Critical couplings of the finite-range well (1 − √r)²/√r in two dimensions, from Birman–Schwinger traces

In the continuum in two dimensions, H = −∇² − g v(r) (ħ = 1, mass ½), with v(r) = (1 − √r)²/√r for r < 1 and v = 0 beyond. Bound states with |m| = 1 appear at couplings g₁ < g₂ < …. Bound the first two from the sums Tₙ = Σⱼ gⱼ⁻ⁿ, then repeat for |m| = 2 and for |m| = 3.

Bounds are rounded outwards (lower ones down, upper ones up). Percentages come from the printed numbers.

At zero energy the radial function is r f, with f″ + 3f′/r = −g v f and f(0) = 1. It joins 1/r at r = 1 when the Jost function D(g) = f(1) + f′(1)/2 vanishes. In f = Σ(−g)ⁿfₙ, with f₀ = 1, the step from v fₙ to fₙ₊₁ turns r^p into r^(p+2)/((p + 2)(p + 4)). With D = Σ(−g)ⁿdₙ, so that dₙ₊₁ = ∫₀¹ r v fₙ dr/2:

v f₀ = 1/√r − 2 + √r
f₁ = 4r^(3/2)/21 − r²/4 + 4r^(5/2)/45
d₁ = 1/3 − 1/2 + 1/5 = 1/30 ≈ 0.03333333
v f₁ = 4r/21 − 53r^(3/2)/84 + 491r²/630 − 77r^(5/2)/180 + 4r³/45
f₂ = 4r³/315 − 53r^(7/2)/1617 + 491r⁴/15120 − 77r^(9/2)/5265 + 4r⁵/1575
d₂ = 2/63 − 53/588 + 491/5040 − 77/1620 + 2/225 = 617/1587600 ≈ 0.0003886369
d₃ ≈ 2.307400×10⁻⁶, d₄ ≈ 8.286028×10⁻⁹, d₅ ≈ 1.991195×10⁻¹¹, d₆ ≈ 3.423844×10⁻¹⁴

Decimals are shown rounded, and later steps use unrounded values. D is the determinant Π(1 − g/gⱼ) of a positive kernel, so T₁ = d₁, T₂ = d₁T₁ − 2d₂, and so on by Newton's identities:

T₂ = 1/900 − 617/793800 = 53/158760 ≈ 0.0003338372
T₃ = 53/4762800 − 617/47628000 + 2247281/324648324000 = 27571/5410805400 ≈ 5.095545×10⁻⁶
T₄ ≈ 1.698515×10⁻⁷ − 1.297415×10⁻⁷ + 7.691335×10⁻⁸ − 3.314411×10⁻⁸ ≈ 8.387924×10⁻⁸
T₅ ≈ 1.409313×10⁻⁹, T₆ ≈ 2.382810×10⁻¹¹

Positivity means Tₙ^(−1/n) < g₁ < Tₙ₋₁/Tₙ. By Bonferroni's inequalities, the first zero of D cut off at order n is a lower bound for odd n and an upper one for even n. A validated node count gives 58.9651 < g₁ < 58.9652, and brackets give each printed bound's relative error, from the middle of that interval.

n | Tₙ^(−1/n) | Tₙ₋₁/Tₙ | zero at order n
1 | 30.0 (49%) | none | 30.0 (49%)
2 | 54.7 (7.2%) | 99.9 (69%) | none
3 | 58.11 (1.5%) | 65.6 (11%) | 51.4 (13%)
4 | 58.76 (0.35%) | 60.8 (3.1%) | 62.0 (5.1%)
5 | 58.911 (0.092%) | 59.52 (0.94%) | 58.74 (0.38%)
6 | 58.950 (0.026%) | 59.15 (0.31%) | 58.983 (0.030%)

Four traces also define a 2×2 Ritz problem, (T₁ − gT₂)(T₃ − gT₄) = (T₂ − gT₃)², or g² − 537.3866g + 28665.50 = 0. Its roots G₁ ≈ 60.0534 and G₂ ≈ 477.33 give g₁ ≤ 60.1, 1.6 times closer than T₃/T₄, and g₂ ≤ 478. Taking G₂⁻⁴ ≈ 1.926×10⁻¹¹ out of T₄ raises that trace's bound from 58.7606 to g₁ ≥ 58.7639, which removes 1.6% of its error. Taking G₁⁻² ≈ 0.00027728 out of T₂ gives g₂ ≥ 132, which is 24% below the node count's g₂ ≈ 174.17.

For |m| = 2, the divisor is (p + 2)(p + 6) and D = f(1) + f′(1)/4:
v f₀ = 1/√r − 2 + √r
f₁ = 4r^(3/2)/33 − r²/6 + 4r^(5/2)/65
d₁ = 1/6 − 1/4 + 1/10 = 1/60 ≈ 0.01666667
v f₁ = 4r/33 − 9r^(3/2)/22 + 369r²/715 − 113r^(5/2)/390 + 4r³/65
f₂ = 4r³/693 − 6r^(7/2)/385 + 369r⁴/22880 − 226r^(9/2)/29835 + 4r⁵/2925
d₂ = 1/99 − 9/308 + 369/11440 − 113/7020 + 1/325 = 1249/10810800 ≈ 0.0001155326
d₃ ≈ 4.548337×10⁻⁷, d₄ ≈ 1.166200×10⁻⁹
T₂ = 1/3600 − 1249/5405400 = 101/2162160 ≈ 0.00004671255
T₃ = 101/129729600 − 1249/648648000 + 1434421/1051242192000 = 5081/23360937600 ≈ 2.174998×10⁻⁷
T₄ ≈ 3.624997×10⁻⁹ − 5.396823×10⁻⁹ + 7.580561×10⁻⁹ − 4.664798×10⁻⁹ ≈ 1.143937×10⁻⁹
Then g² − 1452.788g + 235387.7 = 0, so 171.9 ≤ g₁ ≤ 186 and, from T₃, 253 ≤ g₂ ≤ 1268.

For |m| = 3, the divisor is (p + 2)(p + 8) and D = f(1) + f′(1)/6:
v f₀ = 1/√r − 2 + √r
f₁ = 4r^(3/2)/45 − r²/8 + 4r^(5/2)/85
d₁ = 1/9 − 1/6 + 1/15 = 1/90 ≈ 0.01111111
v f₁ = 4r/45 − 109r^(3/2)/360 + 1181r²/3060 − 149r^(5/2)/680 + 4r³/85
f₂ = 4r³/1215 − 109r^(7/2)/11970 + 1181r⁴/122400 − 149r^(9/2)/32130 + 4r⁵/4675
d₂ = 2/405 − 109/7560 + 1181/73440 − 149/18360 + 2/1275 = 421/7711200 ≈ 0.00005459591
d₃ ≈ 1.598086×10⁻⁷, d₄ ≈ 3.163681×10⁻¹⁰
T₂ = 1/8100 − 421/3855600 = 11/771120 ≈ 0.00001426497
T₃ = 11/69400800 − 421/694008000 + 18984307/39598014456000 ≈ 3.130409×10⁻⁸
T₄ ≈ 3.478232760×10⁻¹⁰ − 7.788087935×10⁻¹⁰ + 1.7756508531×10⁻⁹ − 1.2654725007×10⁻⁹ ≈ 7.919283×10⁻¹¹
Then g² − 2894.204g + 963919.1 = 0, so 335 ≤ g₁ ≤ 385 and, from T₃, 418 ≤ g₂ ≤ 2511.

In these two cases node counts give g₁ ≈ 175.06 and 348.44, and g₂ ≈ 347.56 and 577.69, so g₂/g₁ goes from 2.95 to 1.99 and 1.66. Bargmann's 1/T₁ now falls short of g₁ by 66% and 74%, and T₂^(−1/2) by 16% and 24%. These intervals don't order the second |m| = 1 level and the first |m| = 3 level, which the node count puts at g ≈ 174.17 and 348.44.